Testing the correlations of five spins 3/2

Let Cᵢⱼ = 4⟨Sᵢ·Sⱼ⟩, with ħ = 1. Does any state have these values?
  (a) C₁₂ = −1.5, C₁₃ = −11.5, C₁₄ = −6, C₁₅ = −1.5, C₂₃ = 0, C₂₄ = −5.7, C₂₅ = −13.7, C₃₄ = −3, C₃₅ = −2, C₄₅ = 1.2
  (b) C₁₂ = −2.6, C₁₃ = −2.4, C₁₄ = 0.4, C₁₅ = −2.4, C₂₃ = −1.9, C₂₄ = −3.1, C₂₅ = −9.4, C₃₄ = −10.4, C₃₅ = −4.1, C₄₅ = −0.9
  (c) C₁₂ = −12.5, C₁₃ = −1.5, C₁₄ = −2.3, C₁₅ = 1.8, C₂₃ = −4, C₂₄ = −2.5, C₂₅ = 0, C₃₄ = −0.5, C₃₅ = −0.5, C₄₅ = −14.3

(a) Each lies in a pair's range, [−15, 9]. The total spin S of a group fixes Σ Sᵢ·Sⱼ over its pairs at [S(S+1) − Σ s(s+1)]/2, and two groups with largest spins a ≥ b have a scalar product of at least −b(a + 1). So sums of C have floors, which the tables test on each group of sites.

For three sites, the sum over all pairs is at least 4·(3/4 − 3·(15/4))/2, at S = 1/2. The sum from each site in turn to the rest, such as C₁₂ + C₁₃, is at least 4·(−3/2)·4.
sites | all pairs ≥ −21 | each site with the rest ≥ −24
1 2 3 | −13 | −13, −1.5, −11.5
1 2 4 | −13.2 | −7.5, −7.2, −11.7
1 2 5 | −16.7 | −3, −15.2, −15.2
1 3 4 | −20.5 | −17.5, −14.5, −9
1 3 5 | −15 | −13, −13.5, −3.5
1 4 5 | −6.3 | −7.5, −4.8, −0.3
2 3 4 | −8.7 | −5.7, −3, −8.7
2 3 5 | −15.7 | −13.7, −2, −15.7
2 4 5 | −18.2 | −19.4, −4.5, −12.5
3 4 5 | −3.8 | −5, −1.8, −0.8

For four sites, the sum over all pairs is at least 4·(0 − 4·(15/4))/2, at S = 0. The sum from each site in turn to the rest, such as C₁₂ + C₁₃ + C₁₄, is at least 4·(−3/2)·(11/2). The three ways of splitting them into two pairs give sums such as C₁₃ + C₁₄ + C₂₃ + C₂₄, of at least 4·(−3)·4.
sites | all pairs ≥ −30 | each site with the rest ≥ −33 | two against two ≥ −48
1 2 3 4 | −27.7 | −19, −7.2, −14.5, −14.7 | −23.2, −10.5, −21.7
1 2 3 5 | −30.2 | −14.5, −15.2, −13.5, −17.2 | −26.7, −5, −28.7
1 2 4 5 | −27.2 | −9, −20.9, −10.5, −14 | −26.9, −7.5, −20
1 3 4 5 | −22.8 | −19, −16.5, −7.8, −2.3 | −12.5, −14.8, −18.3
2 3 4 5 | −23.2 | −19.4, −5, −7.5, −14.5 | −24.4, −15.5, −6.5

So no state has them: C₁₂ + C₁₃ + C₁₅ + C₂₃ + C₂₅ + C₃₅ = −1.5 − 11.5 − 1.5 − 13.7 − 2 = −30.2 is 0.67% beyond its floor.

(b) Each lies in a pair's range, [−15, 9].

sites | all pairs ≥ −21 | each site with the rest ≥ −24
1 2 3 | −6.9 | −5, −4.5, −4.3
1 2 4 | −5.3 | −2.2, −5.7, −2.7
1 2 5 | −14.4 | −5, −12, −11.8
1 3 4 | −12.4 | −2, −12.8, −10
1 3 5 | −8.9 | −4.8, −6.5, −6.5
1 4 5 | −2.9 | −2, −0.5, −3.3
2 3 4 | −15.4 | −5, −12.3, −13.5
2 3 5 | −15.4 | −11.3, −6, −13.5
2 4 5 | −13.4 | −12.5, −4, −10.3
3 4 5 | −15.4 | −14.5, −11.3, −5

sites | all pairs ≥ −30 | each site with the rest ≥ −33 | two against two ≥ −48
1 2 3 4 | −20 | −4.6, −7.6, −14.7, −13.1 | −7, −14.5, −18.5
1 2 3 5 | −22.8 | −7.4, −13.9, −8.4, −15.9 | −16.1, −11, −18.5
1 2 4 5 | −18 | −4.6, −15.1, −3.6, −12.7 | −14.5, −9, −12.5
1 3 4 5 | −19.8 | −4.4, −16.9, −10.9, −7.4 | −16.5, −16.1, −7
2 3 4 5 | −29.8 | −14.4, −16.4, −14.4, −14.4 | −27, −22.6, −10

For five sites, the sum over all pairs is at least 4·(3/4 − 5·(15/4))/2, at S = 1/2. The sum from each site in turn to the rest, such as C₁₂ + C₁₃ + C₁₄ + C₁₅, is at least 4·(−3/2)·7.
sites | all pairs ≥ −36 | each site with the rest ≥ −42
1 2 3 4 5 | −36.8 | −7, −17, −18.8, −14, −16.8

So no state has them: C₁₂ + C₁₃ + C₁₄ + C₁₅ + C₂₃ + C₂₄ + C₂₅ + C₃₄ + C₃₅ + C₄₅ = −2.6 − 2.4 + 0.4 − 2.4 − 1.9 − 3.1 − 9.4 − 10.4 − 4.1 − 0.9 = −36.8 is 2.2% beyond its floor.

(c) Each lies in a pair's range, [−15, 9].

sites | all pairs ≥ −21 | each site with the rest ≥ −24
1 2 3 | −18 | −14, −16.5, −5.5
1 2 4 | −17.3 | −14.8, −15, −4.8
1 2 5 | −10.7 | −10.7, −12.5, 1.8
1 3 4 | −4.3 | −3.8, −2, −2.8
1 3 5 | −0.2 | 0.3, −2, 1.3
1 4 5 | −14.8 | −0.5, −16.6, −12.5
2 3 4 | −7 | −6.5, −4.5, −3
2 3 5 | −4.5 | −4, −4.5, −0.5
2 4 5 | −16.8 | −2.5, −16.8, −14.3
3 4 5 | −15.3 | −1, −14.8, −14.8

sites | all pairs ≥ −30 | each site with the rest ≥ −33 | two against two ≥ −48
1 2 3 4 | −23.3 | −16.3, −19, −6, −5.3 | −10.3, −19.3, −17
1 2 3 5 | −16.7 | −12.2, −16.5, −6, 1.3 | −3.7, −15.2, −14.5
1 2 4 5 | −29.8 | −13, −15, −19.1, −12.5 | −3, −27.5, −29.1
1 3 4 5 | −17.3 | −2, −2.5, −17.1, −13 | −1.5, −14.5, −18.6
2 3 4 5 | −21.8 | −6.5, −5, −17.3, −14.8 | −3.5, −18.8, −21.3

sites | all pairs ≥ −36 | each site with the rest ≥ −42
1 2 3 4 5 | −36.3 | −14.5, −19, −6.5, −19.6, −13

So no state has them: C₁₂ + C₁₃ + C₁₄ + C₁₅ + C₂₃ + C₂₄ + C₂₅ + C₃₄ + C₃₅ + C₄₅ = −12.5 − 1.5 − 2.3 + 1.8 − 4 − 2.5 − 0.5 − 0.5 − 14.3 = −36.3 is 0.83% beyond its floor.